Two qubits with Heisenberg exchange, and one mode with rotating-wave coupling

With Pauli matrices X, Y, Z and an untruncated oscillator a, in units of a's quantum,
H = 0.5(Z₁ + Z₂) − 0.5(X₁X₂ + Y₁Y₂ + Z₁Z₂) + a†a + [(0.4(X₁ + X₂) − 0.4i(Y₁ + Y₂))a† + h.c.].
Bound the ground energy E from below, by sums of squares and by constraints on the ground state's moments.

Bounds are rounded outwards (lower ones down, upper ones up). Gaps and percentages come from the printed numbers.

H is real and commutes with Z₁Z₂(−1)^(a†a) and the relabelling (2 → 1, 1 → 2). A Ritz state with up to 2 quanta gives E ≤ −1.63137084, which is S ≈ 0.131 below the uncoupled level at −1.500. Dropping the square A†A with A = 0.4(X₁ + X₂) − 0.4i(Y₁ + Y₂) + a leaves −0.64 + 0.18(Z₁ + Z₂) − 0.82(X₁X₂ + Y₁Y₂) − 0.5Z₁Z₂, so E ≥ −1.7800, a gap of 1.1 S.

Any other squares A†A may be dropped too, if what remains acts on the qubits alone. Letting A combine a, a† and qubit operators of the same symmetry gives −1.6919, closing 59% of that gap. Further terms in A, the best pair first, with the runners-up in brackets:
Z₁Z₂a and Z₁Z₂a†: −1.63137086, 99.99999% closed (in their place, the pair with X₁X₂a would reach about −1.67225409 and that with Y₁Y₂a −1.67225409).

Rounded, such a certificate is H = R + Σ Qᵢⱼvᵢ†vⱼ, with Q positive semidefinite and given by its lower triangle:
v = (X₁ + X₂, i(Y₁ + Y₂), X₁Z₂ + Z₁X₂, i(Y₁Z₂ + Z₁Y₂), a, a†, Z₁Z₂a, Z₁Z₂a†),
Q = [0.093; −0.084, 0.093; 0.022, −0.03, 0.093; −0.03, 0.022, −0.084, 0.093; 0.188, −0.188, 0.012, −0.012, 0.466; 0.012, 0.012, −0.012, −0.012, 0, 0.034; −0.012, 0.012, −0.188, 0.188, 0.034, 0, 0.466; −0.012, −0.012, 0.012, 0.012, 0, −0.034, 0, 0.034].
Expanding reproduces H's terms with oscillators, here up to adjoints and relabelling:
X₁a: 0.188 + 0.012 + 0.188 + 0.012 = 0.4
iY₁a: 0.188 + 0.012 + 0.188 + 0.012 = 0.4
a†a: 0.466 + 0.034 + 0.466 + 0.034 = 1
X₁Z₂a: 0.012 − 0.012 + 0.012 − 0.012 = 0
iY₁Z₂a: 0.012 − 0.012 + 0.012 − 0.012 = 0
Z₁Z₂a†a: 2·0.034 − 2·0.034 = 0
What remains is R = −0.812 + 0.076(Z₁ + Z₂) − 0.752(X₁X₂ + Y₁Y₂) − 0.672Z₁Z₂, whose lowest eigenvalue gives E ≥ −1.644. This short version closes 92% of the first gap.

Allowing every A that is linear in the oscillator is the same as minimizing ⟨H⟩ over moments of degree 2 with all ⟨A†A⟩ ≥ 0, and gives −1.63137085. An eigenstate also has ⟨[H, O]⟩ = 0.
A ground state has ⟨O†[H, O]⟩ ≥ 0 as well, since O cannot lower its energy. One case limits the fourth moment:
O = a²: ⟨0.8(X₁a†²a + X₂a†²a) − 0.8i(Y₁a†²a + Y₂a†²a) + 2a†²a²⟩ ≤ 0.

With O running over the products whose commutator fits the degree, and ⟨Oᵢ†[H, Oⱼ]⟩ a positive matrix, these constraints leave the bound at −1.63137085, a gap of 7.6e-8 S, both at degree 2 (19 moments, 30 ms) and at degree 4 (44 moments, 60 ms). The solver's residuals are bounded with the ground state's ‖aᵏψ‖ ≤ 1.6ᵏ, which follows from taking those powers for O. Maximizing ⟨H⟩ under all the constraints gives E ≤ −1.549 with no trial state.

With ⟨H⟩ held below the Ritz bound, the squares and commutators of degree 4, with the limits on fourth moments, enclose these moments of the equal mixture of ground states:
moment | optimum with squares of degree 2 (uncertified) | proved
⟨Z₁⟩ | −0.500 | [−0.5001, −0.4999]
⟨X₁X₂⟩ | 0.500 | [0.4999, 0.5001]
⟨Y₁Y₂⟩ | 0.500 | [0.4999, 0.5001]
⟨Z₁Z₂⟩ | within 1e-4 of 0 | [−0.0001, 0.0001]
⟨X₁a⟩ | −0.354 | [−0.3536, −0.3535]
⟨iY₁a⟩ | −0.354 | [−0.3536, −0.3535]
⟨a²⟩ | within 1e-4 of 0 | [−0.0001, 0.0001]
⟨a†a⟩ | 0.500 | [0.4999, 0.5001]